Lowest level of a quantum-well structure with 200 meV barriers

In this cross-section the outer rectangles reach to infinity. The inner columns are 5, 3 and 6 nm wide, and the inner rows, from the top, 6, 3 and 8 nm high.

  1    2    3    4    5
  6   [7]  [8]  [9] [10]
 11  [12] [13] [14]  15
[16] [17] [18]  19   20
 21  [22]  23   24   25

Brackets mark the well material, with V = 0 and effective mass m = 0.1. Elsewhere V = 200 meV and m = 0.1. Bound the lowest level E of −∇·c∇ + V in the plane, where c = (38.1/m) meV·nm², and its binding energy below the continuum of the quantum wells. Where is the coarse lower bound's slack?

Bounds, including those on the binding energy, are rounded outwards (lower ones down, upper ones up). Gaps and binding energies come from the printed bounds.

In meV and nm, c = 381.0 throughout. Motion along any one column or row costs at least that line's one-dimensional lowest level ε.

line | well widths | ε ≥
column 1, 6, 11, 16, 21 | 8 nm | 32
column 2, 7, 12, 17, 22 | unbounded | 0
column 3, 8, 13, 18, 23 | 17 nm | 9.6
column 4, 9, 14, 19, 24 | 9 nm | 26.8
column 5, 10, 15, 20, 25 | 6 nm | 47.6
row 1, 2, 3, 4, 5 | no well | 200
row 6, 7, 8, 9, 10 | unbounded | 0
row 11, 12, 13, 14, 15 | 14 nm | 13.3
row 16, 17, 18, 19, 20 | unbounded | 0
row 21, 22, 23, 24, 25 | 5 nm | 59.9

The outermost lines put the continuum's edge between 32.0016 and 32.0017. With ε as the potential along the other axis, and c throughout, the adiabatic bound is E ≥ 17.2 by columns and 11.7 by rows. Hard walls around an 8 nm strip give E ≤ 381.0×π²/64 ≤ 58.8, too high to show binding.

Hersch's method gives each shared border its own number p, and adds p∫ψ² over that border to the energy on one side and −p∫ψ² on the other, which changes nothing in total. Each rectangle then separates into intervals with these Robin coefficients at their ends (c∂ψ/∂n + pψ = 0), and E is at least the lowest rectangle's level. The table gives each interval's two coefficients and its ground state, with rounded constants and coordinates measured within the rectangle, and adds up the exact levels, each rounded down.

rectangle | x ends: ground state | y ends: ground state | level ≥
1 | (open, −180): exp(0.472x) | (−184, open): exp(−0.483y) | 200 − 85.1 − 88.9 = 26.0
2 | (180, −28): sin(0.163x + 0.33) | (−264, open): exp(−0.693y) | 200 + 10.1 − 183.0 = 27.1
3 | (28, 14): cos(0.188x − 0.37) | (−268, open): exp(−0.703y) | 200 + 13.5 − 188.6 = 24.9
4 | (−14, 60): cos(0.107x + 0.33) | (−260, open): exp(−0.682y) | 200 + 4.3 − 177.5 = 26.8
5 | (−60, open): exp(−0.157x) | (−250, open): exp(−0.656y) | 200 − 9.5 − 164.1 = 26.4
6 | (open, −254): exp(0.667x) | (−56, 184): sinh(0.0951(6−y) + 0.20) | 200 − 169.4 − 3.5 = 27.1
7 | (254, −10): sin(0.226x + 0.33) | (−36, 264): sin(0.124(6−y) + 0.18) | 19.4 + 5.8 = 25.2
8 | (10, 24): cos(0.170x − 0.15) | (−12, 268): sin(0.190(6−y) + 0.26) | 10.9 + 13.8 = 24.7
9 | (−24, 84): sin(0.0967(6−x) + 0.41) | (16, 260): sin(0.236(6−y) + 0.33) | 3.5 + 21.1 = 24.6
10 | (−84, open): exp(−0.220x) | (178, 250): sin(0.339(6−y) + 0.48) | −18.6 + 43.8 = 25.2
11 | (open, −152): exp(0.399x) | (−200, 56): cosh(0.548(3−y) + 0.27) | 200 − 60.7 − 114.5 = 24.8
12 | (152, 8): sin(0.228x + 0.52) | (−16, 36): cos(0.113y + 0.35) | 19.8 + 4.8 = 24.6
13 | (−8, 56): cos(0.186x + 0.11) | (24, 12): cos(0.175y − 0.35) | 13.1 + 11.6 = 24.7
14 | (−56, 190): sinh(0.0932(6−x) + 0.19) | (150, −16): cos(0.271y − 0.97) | −3.4 + 28.0 = 24.6
15 | (−190, open): exp(−0.499x) | (232, −178): sinh(0.459y + 0.98) | 200 − 94.8 − 80.3 = 24.9
16 | (open, −42): exp(0.110x) | (226, 200): sin(0.277y + 0.44) | −4.7 + 29.2 = 24.5
17 | (42, 44): cos(0.203x − 0.50) | (90, 16): sin(0.156y + 0.58) | 15.6 + 9.2 = 24.8
18 | (−44, 210): sin(0.237(3−x) + 0.41) | (154, −24): sin(0.0940y + 0.23) | 21.4 + 3.3 = 24.7
19 | (−210, 110): cosh(0.552(6−x) + 0.58) | (74, −150): cosh(0.394y + 0.54) | 200 − 116.0 − 59.3 = 24.7
20 | (−110, open): exp(−0.289x) | (56, −232): cosh(0.609y + 0.25) | 200 − 31.8 − 141.3 = 26.9
21 | (open, −124): exp(0.325x) | (open, −226): exp(0.593y) | 200 − 40.4 − 134.1 = 25.5
22 | (124, 208): sin(0.350(5−x) + 0.57) | (open, −90): exp(0.236y) | 46.6 − 21.3 = 25.3
23 | (−208, 246): sinh(0.542(3−x) + 1.2) | (open, −154): exp(0.404y) | 200 − 112.1 − 62.3 = 25.6
24 | (−246, 252): sinh(0.646(6−x) + 2.2) | (open, −74): exp(0.194y) | 200 − 158.9 − 14.4 = 26.7
25 | (−252, open): exp(−0.661x) | (open, −56): exp(0.147y) | 200 − 166.7 − 8.3 = 25.0

Hence E ≥ 24.5, set by rectangle 16. Subdividing tightens this. Each row below uses the optimal p on its grid for the lower bound, and Rayleigh–Ritz with piecewise biquadratic functions for the upper one. Those end in exponential tails.

parts per inner side | per open side | numbers p | lower | upper | gap/binding | time
1 | 1 | 40 | 24.87 | 27.94 | 52% | 10 ms
2 | 2 | 180 | 25.71 | 26.32 | 10% | 30 ms
4 | 4 | 760 | 26.02 | 26.16 | 2.4% | 0.1 s
8 | 8 | 3120 | 26.115 | 26.151 | 0.62% | 0.5 s
16 | 17 | 13284 | 26.1408 | 26.1497 | 0.15% | 3.3 s

It binds by 5.8519 to 5.8609 meV (the table divides by the first), where the adiabatic bound allows 14.9 and the certificate 7.6.

With undivided rectangles, the best p makes all 25 levels equal, and their Lagrange multipliers act as probabilities. On the best trial state the 25 inequalities have a total slack of 26.1497 − 24.87 ≈ 1.3. The shares, uncertified, are:

rectangle | multiplier | trial probability | slack
17 | 25.3% | 26.3% | 17.5%
16 | 19.9% | 18.3% | 11.3%
12 | 9.4% | 9.5% | 7.4%
18 | 7.4% | 7.8% | 8.8%
7 | 6.8% | 7.5% | 1.4%
8 | 6.9% | 7.3% | 0.8%
9 | 7.5% | 7.3% | 3.0%
13 | 6.4% | 6.3% | 4.4%
14 | 3.8% | 3.5% | 5.1%
22 | 2.6% | 2.1% | 3.1%
11 | 0.8% | 0.9% | 13.1%
19 | 0.7% | 0.9% | 13.1%
10 | 1.1% | 0.9% | 1.0%
21 | 0.5% | 0.5% | 6.5%
6 | 0.2% | 0.2% | 0.9%
23 | 0.2% | 0.2% | 1.4%
15 | 0.1% | 0.1% | 0.8%
the other eight together | 0.4% | 0.4% | 0.4%